Charge transfer with four strictly correlated electrons on 7 sites of a diamond lattice

A finite lattice model has four electrons, at most one per site. With coordinates in units of 1/√3, the sites are A (2,1,0), B (4,3,0), C (3,0,1), D (1,2,1), E (3,4,1), F (0,1,2), G (3,2,3). The screened pair energy 100 exp(−r/5)/r is rounded to w = 82, 44, 36, 27, 24, 20 at squared distances r² = 1, 8/3, 11/3, 16/3, 19/3, 8. For 0 ≤ x ≤ 0.8 the mean occupations are ρ = A 0.95 − x, B 0.4, C 0.65, D 0.65, E 0.15 + x, F 1 − x, G 0.2 + x. A plan is a mixture of configurations (lists of occupied sites) with these means, and V(x) is the least mean repulsion of any plan.

The pair energies are
   B  C  D  E  F  G
A 44 82 82 36 44 36
B    36 36 82 20 36
C       44 27 36 44
D          44 82 44
E             24 44
F                36

Lower bounds. For a potential u on the sites, let c be the least of repulsion minus summed u over the 35 configurations. Averaging over a plan gives V(x) ≥ c + Σ u_i ρ_i(x), a line of slope u_E + u_G − u_A − u_F. Each u below is optimal at the stated x, and a configuration that attains c is in brackets.
1. At x = 0, u = (129, 13, 75, 121, 0, 67, 29) has c = 262 − 284 = −22 (ABCF) and Σuρ = 327.95 − 167x, so V ≥ 305.95 − 167x.
2. At x = 0.8, u = (36, 58, 19, 44, 65, 0, 36) has c = 278 − 195 = 83 (ABEG) and Σuρ = 115.3 + 65x, so V ≥ 198.3 + 65x.
3. Lines 1 and 2 cross at x ≈ 0.46, where u = (67, 22, 29, 75, 29, 10, 0) has c = 278 − 164 = 114 (ABDG) and Σuρ = 154.4 − 48x, so V ≥ 268.4 − 48x.
4. Lines 1 and 3 cross at x ≈ 0.32, where u = (92, 0, 54, 100, 3, 38, 24) has c = 278 − 216 = 62 (ABDG) and Σuρ = 230.75 − 103x, so V ≥ 292.75 − 103x.
5. Lines 2 and 3 cross at x ≈ 0.62, where u = (17, 26, 0, 58, 33, 14, 4) has c = 220 − 68 = 152 (AEFG) and Σuρ = 84 + 6x, so V ≥ 236 + 6x.
6. Lines 1 and 4 cross at x ≈ 0.21, where u = (100, 0, 54, 108, 3, 46, 24) has c = 278 − 232 = 46 (ABDG) and Σuρ = 251.55 − 119x, so V ≥ 297.55 − 119x.
7. Lines 3 and 4 cross at x ≈ 0.44, where u = (92, 0, 54, 100, 7, 35, 25) has c = 278 − 217 = 61 (ABDG) and Σuρ = 228.55 − 95x, so V ≥ 289.55 − 95x.
8. Lines 2 and 5 cross at x ≈ 0.64, where u = (17, 39, 0, 58, 46, 14, 17) has c = 220 − 94 = 126 (AEFG) and Σuρ = 93.75 + 32x, so V ≥ 219.75 + 32x.
9. Lines 1 and 6 cross at x ≈ 0.18, where u = (113, 5, 59, 113, 0, 51, 21) has c = 308 − 282 = 26 (ABDF) and Σuρ = 276.35 − 143x, so V ≥ 302.35 − 143x.
10. Lines 4 and 7 cross at x = 0.4, where u = (92, 0, 54, 100, 4, 38, 25) has c = 278 − 217 = 61 (ABDG) and Σuρ = 231.1 − 101x, so V ≥ 292.1 − 101x.

Upper bounds. At both ends, and wherever the highest line changes, a plan attains it:
x = 0: 0.45 ACDF + 0.2 ABFG + 0.15 ABDF + 0.15 ACEF + 0.05 BCDF costs 0.45·370 + 0.2·216 + 0.15·308 + 0.15·249 + 0.05·254 = 305.95.
Lines 1 and 9, x = 3.6/24 = 0.15: 0.3 ACEF + 0.2 BCDF + 0.15 ABDF + 0.15 ACDG + 0.15 ADFG + 0.05 ABFG costs 0.3·249 + 0.2·254 + 0.15·308 + 0.15·332 + 0.15·324 + 0.05·216 = 280.9.
Lines 9 and 6, x = 4.8/24 = 0.2: 0.35 ACEF + 0.25 BCDF + 0.2 ADFG + 0.15 ABDG + 0.05 ACDG costs 0.35·249 + 0.25·254 + 0.2·324 + 0.15·278 + 0.05·332 = 273.75.
Lines 6 and 4, x = 4.8/16 = 0.3: 0.3 CDEF + 0.2 ABFG + 0.15 ABDG + 0.15 ACDG + 0.15 ACEF + 0.05 BCDF costs 0.3·257 + 0.2·216 + 0.15·278 + 0.15·332 + 0.15·249 + 0.05·254 = 261.85.
Lines 4 and 10, x = 0.65/2 = 0.325: 0.325 CDEF + 0.2 ABFG + 0.15 ABDG + 0.15 ACEF + 0.125 ACDG + 0.05 BCDG costs 0.325·257 + 0.2·216 + 0.15·278 + 0.15·249 + 0.125·332 + 0.05·240 = 259.275.
Lines 10 and 7, x = 2.55/6 = 0.425: 0.25 BCDG + 0.225 CDEF + 0.2 AEFG + 0.15 ABDG + 0.15 ACEF + 0.025 ACDG costs 0.25·240 + 0.225·257 + 0.2·220 + 0.15·278 + 0.15·249 + 0.025·332 = 249.175.
Lines 7 and 3, x = 21.15/47 = 0.45: 0.25 BCDG + 0.2 AEFG + 0.2 CDEF + 0.15 ABDG + 0.15 ACEF + 0.05 CDEG costs 0.25·240 + 0.2·220 + 0.2·257 + 0.15·278 + 0.15·249 + 0.05·247 = 246.8.
Lines 3 and 5, x = 32.4/54 = 0.6: 0.35 AEFG + 0.25 BCDG + 0.2 CDEG + 0.15 BCDE + 0.05 CDEF costs 0.35·220 + 0.25·240 + 0.2·247 + 0.15·269 + 0.05·257 = 239.6.
Lines 5 and 8, x = 16.25/26 = 0.625: 0.325 AEFG + 0.275 CDEG + 0.2 BCDG + 0.15 BCDE + 0.025 BCEF + 0.025 BDFG costs 0.325·220 + 0.275·247 + 0.2·240 + 0.15·269 + 0.025·225 + 0.025·254 = 239.75.
Lines 8 and 2, x = 21.45/33 = 0.65: 0.3 AEFG + 0.3 CDEG + 0.2 BCDG + 0.1 BCDE + 0.05 BCEF + 0.05 BDEG costs 0.3·220 + 0.3·247 + 0.2·240 + 0.1·269 + 0.05·225 + 0.05·286 = 240.55.
x = 0.8: 0.6 CDEG + 0.2 BEFG + 0.15 ABEG + 0.05 BCDG costs 0.6·247 + 0.2·242 + 0.15·278 + 0.05·240 = 250.3.
Mixing neighbouring plans attains it in between, so V is exact throughout. Its greatest sag below its end-to-end chord is 27.85, and relative to that the largest gap was 63% with 2 lines, 25% with 3, 5.4% with 4 or 5, 2.2% with 6 to 8 and 0.54% with 9.

At a kink two potentials are optimal, so their difference stops a combination of counts n from fluctuating:
x | slope | in every optimal plan
0.15 | −167 → −143 | 2n(E) + n(BDG) = 2
0.2 | −143 → −119 | n(EG) − n(A) = 0
0.3 | −119 → −103 | n(ADF) = 2
0.325 | −103 → −101 | n(EG) = 1
0.425 | −101 → −95 | n(E) − n(F) = 0
0.45 | −95 → −48 | n(BE) = 1
0.6 | −48 → 6 | 18n(A) + 11n(C) + 7n(D) = 18, and also n(AC) = 1
0.625 | 6 → 32 | n(BEG) = 2
0.65 | 32 → 65 | n(DF) = 1
For any bias b between −48 and 6, V(x) − bx is least at x = 0.6.